A one-dimensional cluster A₂B₂ with contact forces

The real line holds two bosons A of mass 3 and two bosons B of mass 1. H = Σpᵢ²/2mᵢ + Σgᵢⱼδ(xᵢ − xⱼ) over six pairs (ħ = 1), where g(AA) = −2, g(AB) = −4 and g(BB) = −1. Is A₂B₂ stable, and where is the bottom E of its spectrum?

Decimal bounds, including those on the margin of stability, are rounded outwards (lower ones down, upper ones up). Percentages come from the printed bounds.

A pair of reduced mass μ has the cusp exp(−κ|x|), with κ = −μg: κ(AA) = 2 × 3/2 = 3, κ(AB) = 4 × 3/4 = 3 and κ(BB) = 1 × 1/2 = 1/2. So A₂ is bound at −½ × 3 × 2 = −3, AB is bound at −½ × 3 × 4 = −6 and B₂ is bound at −½ × 1/2 × 1 = −1/4.

Hall–Post: the internal kinetic energy is the sum of the pairs' relative ones with weights (mᵢ + mⱼ)/8, and each weight divides that pair's energy. That gives E ≥ −3/(3/4) − 4 × 6/(1/2) − (1/4)/(1/4) = −53.

Barta: E is at least the least Hψ/ψ of any positive ψ. The product ψ of the six cusps cancels every δ, and decays in each gap at the rate a = Σκ of the pairs spanning it. With vᵢ = −∂ᵢ ln ψ/mᵢ, the four orderings up to reflection have
ordering | a | v | Hψ/ψ = −Σ½mv² | probability
AABB | 9, 12, 13/2 | −3, −1, 11/2, 13/2 | −27/2 − 3/2 − 121/8 − 169/8 = −205/4 | 741/2663
ABAB | 9, 19/2, 13/2 | −3, −1/2, 1, 13/2 | −27/2 − 1/8 − 3/2 − 169/8 = −145/4 | 936/2663
ABBA | 9, 19/2, 9 | −3, −1/2, 1/2, 3 | −27/2 − 1/8 − 1/8 − 27/2 = −109/4 | 338/2663
BAAB | 13/2, 19/2, 13/2 | −13/2, −1, 1, 13/2 | −169/8 − 3/2 − 3/2 − 169/8 = −181/4 | 648/2663
The least value, in AABB, proves E ≥ −205/4 = −51.2500. The probabilities go as 1/Πa, halved for ABBA and BAAB with no separate mirror image, and averaging gives E ≤ −441755/10652 ≤ −41.4715.

The v need not be a gradient. Squaring ∂ᵢ + mᵢvᵢ proves E ≥ −max Σ½mv² whenever the separation speeds of two neighbours, before and after their exchange, add up to at least −2g: 4 for AA, 8 for AB and 2 for BB. The optimum rounds to this, with v reversed and negated in mirror images.
ordering | v | Σ½mv²
AABB | −2.8, −0.8, 4.9, 5.9 | 42.13
ABAB | −3.46, −0.72, 1.58, 6.34 | 42.059
ABBA | −3.74, −0.5, 0.5, 3.74 | 42.2128
BAAB | −6.26, −1, 1, 6.26 | 42.1876
In AABB, for instance, AA has 2 × 2 = 4, AB has 5.7 + 2.3 = 8 with ABAB and BB has 2 × 1 = 2. Hence E ≥ −42.2128.

For an upper bound, let the rate in a gap depend freely on the two groups that it separates: a = 9.6 for A–AB₂, 6.3 for B–A₂B, 11.4 for A₂–B₂ and 10.1 for AB–AB.
ordering | probability | v | Σ½mv² | contacts Σga
AABB | 0.2977 | −3.2, −0.6, 5.1, 6.3 | 48.75 | −19.2 − 45.6 − 6.3 = −71.1
ABAB | 0.3360 | −3.2, −0.5, 19/15, 6.3 | 37.74 | −38.4 − 40.4 − 25.2 = −104
ABBA | 0.1103 | −3.2, −0.5, 0.5, 3.2 | 30.97 | −38.4 − 10.1 − 38.4 = −86.9
BAAB | 0.2560 | −6.3, −19/15, 19/15, 6.3 | 44.50 | −25.2 − 20.2 − 25.2 = −70.6
The unrounded entries give E ≤ −41.7674, and sums of 3, 8 and 24 such functions, with identical particles told apart and then symmetrized, give −41.8256, −41.8921 and −41.9020 (1.3 s).

Against E ≤ −41.9020, relative gaps are 26% for Hall–Post, 22% for Barta and 0.54% for the unrounded v, whose bound is −42.1301 (10 ms). Uncertified, the optimum's multipliers (and the trial state) give probability 0.318 (0.334) to ABAB, 0.327 (0.310) to AABB and 0.264 (0.256) to BAAB, the trial state's three likeliest orderings, while ⟨δ⟩ is 5.19 (5.36) for AA, 4.43 (4.38) for AB and 2.99 (2.98) for BB.

The same bound on the fragments gives thresholds of at least −20.4832 for B + A₂B, at least −13.9066 for A + AB₂, −12 for AB + AB and −13/4 for A₂ + B₂. So A₂B₂ is stable, by at least 21.4188, or about 51% of |E|.